Ground-state conditions on ⟨XX⟩ for the spin-1/2 XYZ model in a field on an eight-coordinated hexagonal net, J = (1, 1), η = 0.8, Δ = 0.2, h = 2.5

Spins 1/2 with Pauli matrices X, Y, Z sit on an infinite eight-coordinated hexagonal net. Its 3D cell has three sites (A1 to A3), and A2(1,1,0) is A2 shifted by (1,1,0) cells. Each cell's twelve bonds form two symmetry classes:
class 1, J₁ = 1: A1–A2, A1–A2(1,1,0), A1–A3, A1–A3(1,0,0), A2–A3(0,0,−1), A2–A3(0,−1,−1) (making a connected net)
class 2, J₂ = 1: A1–A2(1,0,0), A1–A2(0,1,0), A1–A3(0,−1,0), A1–A3(1,1,0), A2–A3(1,0,−1), A2–A3(−1,−1,−1) (making separate nets)
H = Σ J (XᵢXⱼ + η YᵢYⱼ + Δ ZᵢZⱼ) − h Σ Zᵢ counts each bond once, with η = 0.8, Δ = 0.2 and h = 2.5. Bound x₂, the mean of ⟨XX⟩ over the class-2 bonds, from both sides, for every periodic state that has the least energy per site, e.

Bounds and ranges are rounded outwards (lower ends down, upper ends up), and a tiny safety margin can shift even round values. Widths and percentages come from the printed numbers.

Let x₁, x₂ be the means of ⟨XX⟩ over each class, y₁, y₂ those of ⟨YY⟩ over each class, z₁, z₂ those of ⟨ZZ⟩ over each class and m that of ⟨Z⟩ over the sites. Then e = 2x₁ + 2x₂ + 1.6 y₁ + 1.6 y₂ + 0.4 z₁ + 0.4 z₂ − 2.5 m. A ground state is stationary, ⟨[H, O]⟩ = 0 for any local O. It is also stable, ⟨P†[H, P]⟩ ≥ 0, as no local operator P can lower its energy (Bratteli–Kishimoto–Robinson). Both conditions are linear in the state, so they survive averaging over symmetries.

Call A1 site 0 and its neighbours A2, A3, A3(1,0,0), A2(1,1,0), A2(1,0,0), A2(0,1,0), A3(0,−1,0), A3(1,1,0) sites 1 to 8. Then
  [H, X₀]/2i = −2.5 Y₀ + 0.2 Y₀Z₁ + 0.2 Y₀Z₂ + 0.2 Y₀Z₃ + 0.2 Y₀Z₄ + 0.2 Y₀Z₅ + 0.2 Y₀Z₆ + 0.2 Y₀Z₇ + 0.2 Y₀Z₈ − 0.8 Z₀Y₁ − 0.8 Z₀Y₂ − 0.8 Z₀Y₃ − 0.8 Z₀Y₄ − 0.8 Z₀Y₅ − 0.8 Z₀Y₆ − 0.8 Z₀Y₇ − 0.8 Z₀Y₈
  [H, Y₀]/2i = 2.5 X₀ − 0.2 X₀Z₁ − 0.2 X₀Z₂ − 0.2 X₀Z₃ − 0.2 X₀Z₄ − 0.2 X₀Z₅ − 0.2 X₀Z₆ − 0.2 X₀Z₇ − 0.2 X₀Z₈ + Z₀X₁ + Z₀X₂ + Z₀X₃ + Z₀X₄ + Z₀X₅ + Z₀X₆ + Z₀X₇ + Z₀X₈
For P = aX₀ + ibY₀, stability reads a²(2.5 m − 0.8 z₁ − 0.8 z₂ − 3.2 y₁ − 3.2 y₂) + 2ab(−2.5 + 1.6 m) + b²(2.5 m − 0.8 z₁ − 0.8 z₂ − 4x₁ − 4x₂) ≥ 0 for all real a and b. In particular a = ±b gives 8.2 m − 1.6 z₁ − 1.6 z₂ − 3.2 y₁ − 3.2 y₂ − 4x₁ − 4x₂ − 5 ≥ 0 and 1.8 m − 1.6 z₁ − 1.6 z₂ − 3.2 y₁ − 3.2 y₂ − 4x₁ − 4x₂ + 5 ≥ 0.

Any state bounds e from above. These repeat a unit along the given cell vectors, perhaps with commuting or disjoint gates on top, so that interval arithmetic can evaluate them on the infinite lattice.
optimized unit | repeated by | e ≤
six unentangled spins | (1,0,0) (0,1,0) (0,0,2) | −4.3255
six spins with 24 commuting gates exp(−iθSᶻSᶻ), one a bond, in local axes | (1,0,0) (0,1,0) (0,0,2) | −4.4434
one 12-site cluster | (1,2,0) (1,1,−2) (1,0,0) | −4.3709
one 12-site cluster joined by three 4-site gates | (1,2,0) (1,0,0) (0,0,2) | −4.4030

The matrix ⟨P†Q⟩ over any list of operators is positive semidefinite in every state. A ground state averaged over symmetries keeps its energy, so entries can be equated under translations and 12 point operations, and many vanish or coincide by spin symmetries and time reversal. Optimizing over the remaining entries, or moments, is a semidefinite program, whose dual certificate is verified in interval arithmetic. The list is centred on A1, with 1 included, and reach is the sum of an operator's sites' distances from the centre, in bonds. This positivity uses X, Y, Z to reach 2 (117); H's own bond strings to reach 1 (24); other Pauli strings on bonds to reach 1 (48). Stability uses X, Y, Z to reach 1 (27); bond strings to reach 1 (72). The equations come from those short products O of two listed operators whose commutator needs no new moment. Each row minimizes and maximizes x₂, and also e where no trial energy is assumed.
row | constraints | moments | equations | x₂ | width, of the possible 2 | e | seconds for x₂
1 | positivity, and e at most the unentangled state's | 528 | 0 | −0.982 to −0.496 | 24% | ≥ −4.5116 | 0.5
2 | positivity, and e at most the best trial state's | 528 | 0 | −0.950 to −0.666 | 14% | ≥ −4.5116 | 0.5
3 | positivity and stationarity, with no trial state | 528 | 10 | −0.959 to 0.896 | 93% | −4.5094 to 4.5649 | 0.4
4 | row 3, and stability for P on one site | 528 | 10 | −0.951 to 0.291 | 62% | −4.5094 to −1.6999 | 0.4
5 | row 3, and stability for sums of one-site operators | 528 | 10 | −0.934 to 0.278 | 61% | −4.5094 to −1.7000 | 0.6
6 | row 5, with bond strings in those sums | 1467 | 52 | −0.927 to 0.212 | 57% | −4.5094 to −1.7753 | 4
7 | row 6 without stationarity | 1467 | 0 | −0.934 to 0.226 | 58% | −4.5116 to −1.7742 | 4
8 | row 6, and e at most the best trial state's | 1467 | 52 | −0.924 to −0.670 | 13% | ≥ −4.5094 | 4
9 | row 8 with longer lists | 3390 | 52 | −0.924 to −0.674 | 13% | ≥ −4.5047 | 43

A row inherits any bound of a row whose constraints it includes, where that is tighter than its own solve gave. Row 9 takes H's own bond strings to reach 3 (192) for positivity. The trial energy alone (row 2) leaves a window of 0.284, stability and stationarity alone (row 6) leave 1.139, and together (row 8) they leave 0.254. With no wavefunction at all, the conditions prove e ≤ −1.7753, which is weaker than even the unentangled state.

The rows' certificates aren't printed. Row 9 gives the best lower bound on e, and a trial state the best upper one. So −4.5047 ≤ e ≤ −4.4434, which is 0.1179 to 0.1792 below the unentangled state's −4.3255. Diagonalizing 12 sites with periods (2,0,0) (0,2,0) (0,0,1) gives an uncertified −2.6296, which the upper bound rules out for the infinite lattice.
The result is −0.924 ≤ x₂ ≤ −0.674, from row 9. The unentangled state has −0.932, which is ruled out, and the best trial state has −0.908. Row 8 also bounds other symmetry-averaged means:
mean | proved range
x₁ | −0.924 to −0.669
y₁ | −0.346 to −0.024
y₂ | −0.346 to −0.024
XX on A1–A1(1,0,0) (2 steps apart) | 0.654 to 0.926
XX on A1–A1(0,1,0) (2 steps apart) | 0.647 to 0.928
XX on A1–A2(−1,0,0) (3 steps apart) | −0.935 to −0.635

At other fields, row 6 needs no trial state to give:
h | x₂ | e | width of e's range, relative to its lower end
1 | −0.981 to 0.346 | −4.2558 to −0.6846 | 84%
1.5 | −0.968 to 0.317 | −4.3149 to −0.9719 | 77%
2 | −0.950 to 0.267 | −4.3993 to −1.3565 | 69%
3 | −0.899 to 0.160 | −4.6458 to −2.2234 | 52%
3.5 | −0.865 to 0.116 | −4.8092 to −2.7054 | 44%
4.5 | −0.784 to 0.057 | −5.2135 to −3.7035 | 29%